Temple and Schur bounds for Mn₃ as a triangle

Site 1 is Mn⁴⁺ (s = 3/2); sites 2, 3 are Mn³⁺ (s = 2). H = Σ J Sᵢ·Sⱼ over 3 bonds (model values, cm⁻¹):
J = 30 on 1–3
J = 25 on 1–2
J = −10 on 2–3
Bound E(S), the lowest energy of total spin S, and find the ground state's spin.

Bounds are rounded outwards (lower ones down, upper ones up), and the squared elements w and the terms of Schur's sum are rounded up. Errors and differences come from the printed numbers.

With S(…) summing spins, H is H₀ = −10 S₂·S₃ + 25 S₁·S(2,3) plus V = 5 S₁·S₃. If S(2,3) has spin a, H₀ has Kambe's levels ε = −17.5 a(a+1) + 12.5 S(S+1) + 13.125. Also 5 S₁·S₃ ≥ −5×(3/2)×(2 + 1) = −22.5.

By Weyl, a sector's nth level is at least its nth ε − 22.5; ρ is this bound for n = 2. Its first Kambe state has ⟨H⟩ = η ≥ E, where each bond of V adds J × projection factors × the dot product of the groups it joins. V's squared elements w to other states follow from 6j symbols, and only nonzero ones are listed. Temple gives E ≥ η − Σw/(ρ − η) if η < ρ. The Schur complement gives E ≥ L if L < ρ and Σ w/(ε − 22.5 − L) ≤ η − L.

S = 5/2, 4 multiplets: a = 4 at ε = −227.5, 3 at −87.5, 2 at 17.5, 1 at 87.5.
  η = −227.5 + 5×(1/2)×(−15/2) = −246.25, and ρ = −110.
  To a = 3 at −87.5: w = 5²×135/112 < 30.14
  Temple: E ≥ −246.25 − 30.14/136.25 ≥ −246.472.
  Schur: L = −246.471 works, as 30.14/136.471 ≤ 0.2209 ≤ 0.221.

S = 3/2, 4 multiplets: a = 3 at ε = −150, 2 at −45, 1 at 25, 0 at 60.
  η = −150 + 5×(1/2)×(−6) = −165, and ρ = −67.5.
  To a = 2 at −45: w = 5²×9/5 = 45
  Temple: E ≥ −165 − 45/97.5 ≥ −165.462.
  Schur: L = −165.46 works, as 45/97.96 ≤ 0.4594 ≤ 0.46.

Diagonalization certifies −246.451091 ≤ E(5/2) ≤ −246.451090. Errors from that upper end, relative to η − E ≈ −246.25 + 246.45109 = 0.20109, with Schur and Ritz keeping the lowest Kambe states exactly:
  Weyl: ≥ −250 (1765%)
  Temple: ≥ −246.472 (10%)
  1 state: ≥ −246.471 (9.9%), ≤ −246.25 (100%)
  2 states: ≥ −246.451131 (0.020%), ≤ −246.45062 (0.23%)
  3 states: ≥ −246.451091 (<0.01%), ≤ −246.451089 (<0.01%)
Second-order perturbation theory, −246.25 − 30.14/140 ≈ −246.465, is too low by 6.9% of η − E.

For other spins Weyl gives E(7/2) ≥ −162.5 from a = 4, E(1/2) ≥ −105 from a = 2, E(9/2) ≥ −50 from a = 4, and no less for the rest. So S = 5/2 is lowest, by between −165.46 + 246.45109 = 80.99109 and −165 + 246.451091 = 81.451091 cm⁻¹.